A Peierls distortion of the Hubbard model on the diamond chain at n = 1/3

Spin-½ electrons move on an infinite one-dimensional lattice with sites A, B, C, D, E and F in each cell. Each cell's bonds, with the far end's cell offset in brackets, are A–B, A–C, B–D, C–D, D–E, D–F, E–A(1), F–A(1). Coordination numbers are 4 for A and D, and 2 for B, C, E and F.

  H = −Σ_bonds t T_ij + Σ_sites U d_i,

with T_ij = Σ_σ (c†_iσ c_jσ + h.c.), n_i = n_i↑ + n_i↓ and d_i = n_i↑ n_i↓. Here t = 1 and U = 8. There are n = 1/3 electrons per site, or 2 per cell, and e is the ground-state energy per site. A static distortion multiplies t by 1 + u on A–B, A–C, B–D and C–D, and by 1 − u on D–E, D–F, E–A(1) and F–A(1), at an elastic cost Ku² per site, with |u| ≤ 1. For which K does the minimum of Φ = e(u) + Ku² provably lie at u ≠ 0, and where?

Bounds on e, Φ and |u| are rounded outwards (lower ones down, upper ones up), and the limits on K down. Gaps come from the printed numbers.

Lower bounds come from Anderson's argument. In a symmetry-averaged state equivalent terms have equal means, so one cell of H − μ Σ n_i has the same mean as any cluster operator h with the same total coefficient for each type of term. That mean is at least the lowest level of h over all particle numbers. The equivalent sites are A ~ D and B ~ C ~ E ~ F. At u ≠ 0 only the symmetries that keep the distortion count, so some types split. The coefficients are optimized on the sites B0 C0 D0 E0, and then on A0 B0 C0 D0 E0 A1 B1 C1, there with T_ij and S_i·S_j allowed on further pairs (S_i the spin at i), in 6 s a point. Sites are named by position, so B1 is site B of cell 1. Upper bounds are from matrix-product states of bond dimension up to 56. The gap between the two is given relative to the energy 0.7383 that the undistorted trial state gains over uncorrelated sites, filled at random so as to minimize just the on-site terms. These have energy 0.

At u = 0, with sites numbered from 1 as listed, the coefficients on four sites, at μ = −1.54, round to
  h = −8(T_13 + T_23 + T_34)/3 + 16 d_3 + 32(d_1 + d_2 + d_4)/3 + 3.08 n_3 + 6.16(n_1 + n_2 + n_4)/3.
With 0, 1, 2, … electrons the lowest levels are about 0.00, −2.081, −2.074, 0.79, 5.32, 16.90, 28.93, 44.97, 66.48. The proved minimum gives e ≥ [−2.0806 − 1.54 × 2]/6 = −0.8601. A separate certificate, not shown, has less rounded coefficients, and its own minimum over all particle numbers gives −0.8599.

At u = 0.5, the coefficients on four sites, at μ = −1.715, round to
  h = −6(T_13 + T_23)/2 − 2 T_34 + 16 d_3 + 16(d_1 + d_2)/2 + 16 d_4 + 3.43 n_3 + 3.43(n_1 + n_2)/2 + 3.43 n_4.
The levels are about 0.00, −2.063, −2.063, 1.18, 5.67, 14.54, 27.10, 46.31, 68.58. The proved minimum gives e ≥ [−2.0629 − 1.715 × 2]/6 ≥ −0.9155.

The table's other lower bounds, including all those on 8 sites, come from separate certificates that are not shown. Unless stated otherwise, what follows uses the better lower bound in each row.
u | lower bound, 4 sites | lower bound, 8 sites | upper bound | gap
0 | −0.8599 | −0.7909 | −0.7383 | 7.1%
0.1 | −0.8631 | −0.7926 | – | –
0.2 | −0.8645 | −0.7996 | −0.7674 | 4.4%
0.3 | −0.8739 | −0.8156 | −0.7951 | 2.8%
0.4 | −0.8910 | −0.8414 | −0.8295 | 1.6%
0.5 | −0.9155 | −0.8762 | −0.8700 | 0.84%
0.6 | −0.9476 | −0.9186 | −0.9157 | 0.39%
0.8 | −1.0342 | −1.0210 | −1.0206 | 0.054%
1 | −1.1482 | −1.1396 | – | –

The lattice distorts if some trial state has Φ below the lower bound at u = 0:
  u = 0.2: −0.7674 is too high
  u = 0.3: (−0.7909 + 0.7951)/0.3² proves it for K < 0.046
  u = 0.4: (−0.7909 + 0.8295)/0.4² proves it for K < 0.241
  u = 0.5: (−0.7909 + 0.8700)/0.5² proves it for K < 0.316
  u = 0.6: (−0.7909 + 0.9157)/0.6² proves it for K < 0.346
  u = 0.8: (−0.7909 + 1.0206)/0.8² proves it for K < 0.358
So u ≠ 0 for every K < 0.358. The bound from four sites would reach K < 0.251. If the trial energy at u = 0 were exact, the limit would be 0.727.

A symmetry reverses u, and e is concave in u since H is linear in it. So between grid points e lies above the chords of the lower bounds. At K = 0.29 the best trial state has Φ ≤ −1.0206 + 0.29 × 0.8² ≤ −0.8350.
range of u | slope of the chord | Φ is at least | verdict
0 to 0.1 | −0.017 | −0.7912 | excluded
0.1 to 0.2 | −0.07 | −0.7899 | excluded
0.2 to 0.3 | −0.16 | −0.7897 | excluded
0.3 to 0.4 | −0.258 | −0.7950 | excluded
0.4 to 0.5 | −0.348 | −0.8037 | excluded
0.5 to 0.6 | −0.424 | −0.8142 | excluded
0.6 to 0.8 | −0.512 | −0.8354 | possible
0.8 to 1 | −0.593 | −0.8496 | possible
Solving for the crossings, and rounding outwards, leaves 0.79 ≤ |u| ≤ 1.

At K = 0.2, u = 0.8 gives Φ ≤ −0.8926, which leaves 0.79 ≤ |u| ≤ 1. At K = 0.6, u = 0.2 gives Φ ≤ −0.7434, which leaves |u| ≤ 0.42. At K = 2, u = 0 gives Φ ≤ −0.7383, which leaves |u| ≤ 0.18.